Cutting the cation of porphine into fragments: lower bounds in the Hubbard model

The neutral parent is C₂₀H₁₄N₄, with the SMILES C1=Cc2cc3ccc(cc4nc(cc5ccc(cc1n2)[nH]5)C=C4)[nH]3. Its 24 heavy atoms, numbered in that order, have one π orbital each, and the 28 bonds are 1–2–…–20, 22–23, 1–19, 3–20, 5–24, 8–24, 10–23, 12–22, 14–21 and 17–21. The Hamiltonian is H = −t Σ hᵢⱼ + Σ εᵢnᵢ + U Σ nᵢ↑nᵢ↓, where hᵢⱼ = Σσ (c†ᵢσ cⱼσ + h.c.) hops along a bond. Here t = 1 and U = 6, so energies are in units of t. The site energy εᵢ is −0.5 on nitrogens 11 and 20, −4.5 on nitrogens 21 and 24, and 0 elsewhere.

We bound E₀, the lowest energy of this finite lattice model with 25 π electrons, using interacting pieces of at most five atoms.

Bounds are rounded outwards (lower ones down, upper ones up). Gaps and percentages come from the printed numbers.

From above, the best determinant found gives −16.995 and a matrix-product state of bond dimension 300 gives E₀ ≤ −19.840, with a hopping energy of −20.6. For a lower bound, put xᵢ = nᵢ − 1 and qᵢ = xᵢ²/2. Since Σxᵢ = 1, the on-site terms equal 6Σqᵢ − 0.5x₁₁ − 0.5x₂₀ − 4.5x₂₁ − 4.5x₂₄ − 7, and any multiple μ(Σxᵢ − 1) can be subtracted. If H is cut into pieces, E₀ is at least the sum of their lowest eigenvalues, each taken over all electron numbers N and spins S (Anderson's bound).

Start with the pentagons with linking pieces. A linking piece is a bond that those rings miss, with its neighbours if that makes at most six. Each term is shared equally among those of the 12 pieces that contain it. Here μ = −0.6, which leaves a constant of −7.6. Like pieces share a row.

piece | how many | N, S | energy ≥
−h₁₂ − 0.5(h₁,₁₉ + h₂₃ + h₃,₂₀ + h₁₉,₂₀) + 3(q₁ + q₂) + 2(q₃ + q₁₉ + q₂₀) + 0.3(x₁ + x₂) + 0.2(x₃ + x₁₉) + (1/30)x₂₀ | 2 | 5, 1/2 | −1.821
−0.5(h₁,₁₉ + h₁₇,₁₈ + h₁₈,₁₉ + h₁₉,₂₀) + 3(q₁ + q₁₈) + 2(q₁₇ + q₁₉ + q₂₀) + 0.3(x₁ + x₁₈) + 0.2(x₁₇ + x₁₉) + (1/30)x₂₀ | 4 | 5, 1/2 | −1.046
−0.5(h₃₄ + h₄₅ + h₅₆ + h₅,₂₄) + 2(q₃ + q₅ + q₂₄) + 3(q₄ + q₆) + 0.2(x₃ + x₅) + 0.3(x₄ + x₆) − 1.3x₂₄ | 4 | 6, 0 | −1.277
−0.5(h₅₆ + h₅,₂₄ + h₇₈ + h₈,₂₄) − h₆₇ + 2(q₅ + q₈ + q₂₄) + 3(q₆ + q₇) + 0.2(x₅ + x₈) + 0.3(x₆ + x₇) − 1.3x₂₄ | 2 | 5, 1/2 | −2.082

So E₀ ≥ −7.6 − 2×1.821 − 4×1.046 − 4×1.277 − 2×2.082 = −24.698. The pieces' ground states disagree: ⟨h₃₄⟩ is 0.56 in {2, 3, 4, 5, 20} but 1.18 in {3, 4, 5, 6, 24} (the symmetry-averaged trial state has 0.82), and ⟨q₂₁⟩ is 0.215 in {14, 15, 16, 17, 21} but 0.459 in {16, 17, 18, 19, 21} (the trial state has 0.342). Moving a little of a term to the piece where it contributes the higher energy raises the sum.

The next table tunes the shares, then adds a free-electron piece that spans the whole graph (its minimum is −Σ|one-electron levels|), and then lets overlapping pieces trade terms Sᵢ·Sⱼ, xᵢxⱼ and longer hops that cancel in the sum. Each entry has its own tuned μ.

pieces | how many | atoms in each | equal | tuned | free piece | trades | gap/hopping energy | seconds
bonds | 28 | 2 | −38.63 | −38.34 | −33.36 | −33.36 | 66% | 1.6
stars (an atom and its neighbours) | 24 | 3–4 | −26.68 | −23.53 | −23.53 | −23.36 | 17% | 3.2
connected triples | 40 | 3 | −28.46 | −26.03 | −26.03 | −25.72 | 29% | 4.5
pentagons with linking pieces | 12 | 5 | −24.66 | −21.92 | −21.92 | −21.68 | 8.9% | 5.9
connected sets of four | 60 | 4 | −27.26 | −23.22 | −23.22 | −22.37 | 12% | 17
bonds with all their neighbours | 28 | 4–5 | −25.59 | −22.39 | −22.39 | −21.66 | 8.8% | 15

For the bonds with all their neighbours, the three steps remove 56%, 0% and 13% of the equal shares' gap.

Here is a whole certificate on the pentagons with linking pieces, with the shares from the column “tuned” rounded. Here μ = −0.75, which leaves a constant of −7.75. Copies are images under the symmetries of H. A piece's slack is its mean in the symmetry-averaged trial state less its bound.

piece | copies | N, S | energy ≥ | slack
−h₁₂ − 0.7(h₁,₁₉ + h₂₃) − 0.55(h₃,₂₀ + h₁₉,₂₀) + 5.85(q₁ + q₂) + 0.85(q₃ + q₁₉) + 4.7q₂₀ + 0.7(x₁ + x₂) + 0.4(x₃ + x₁₉) + 0.15x₂₀ | 2 | 5, 1/2 | −1.556 | 0.166
−0.3h₁,₁₉ − 0.25h₁₇,₁₈ − 0.7h₁₈,₁₉ − 0.45h₁₉,₂₀ + 0.15q₁ + 0.05q₁₇ + 2.6q₁₈ + 4.65q₁₉ + 0.65q₂₀ + 0.05(x₁ + x₂₀) + 0.1x₁₇ + 0.3(x₁₈ + x₁₉) | 4 | 4, 1 | −0.816 | 0.170
−0.3h₃₄ − 0.75h₄₅ − 0.4h₅₆ − 0.6h₅,₂₄ + 0.5q₃ + 3.4q₄ + 4.25q₅ + 0.75q₆ + 1.75q₂₄ + 0.05x₃ + 0.45x₄ + 0.35x₅ + 0.15x₆ − 1.1x₂₄ | 4 | 6, 0 | −1.128 | 0.197
−0.6(h₅₆ + h₇₈) − 0.4(h₅,₂₄ + h₈,₂₄) − h₆₇ + 1.7(q₅ + q₈) + 5.25(q₆ + q₇) + 2.5q₂₄ + 0.3(x₅ + x₈) + 0.6(x₆ + x₇) − 1.55x₂₄ | 2 | 5, 1/2 | −1.668 | 0.165

So E₀ ≥ −7.75 − 2×1.556 − 4×0.816 − 4×1.128 − 2×1.668 = −21.974. The slacks of all copies add up to 2.130, which is this certificate's gap up to rounding, and 37% of that lies in the piece on {3, 4, 5, 6, 24} and its images. The best entry in the table of all the cuts gives −21.66 ≤ E₀ ≤ −19.840.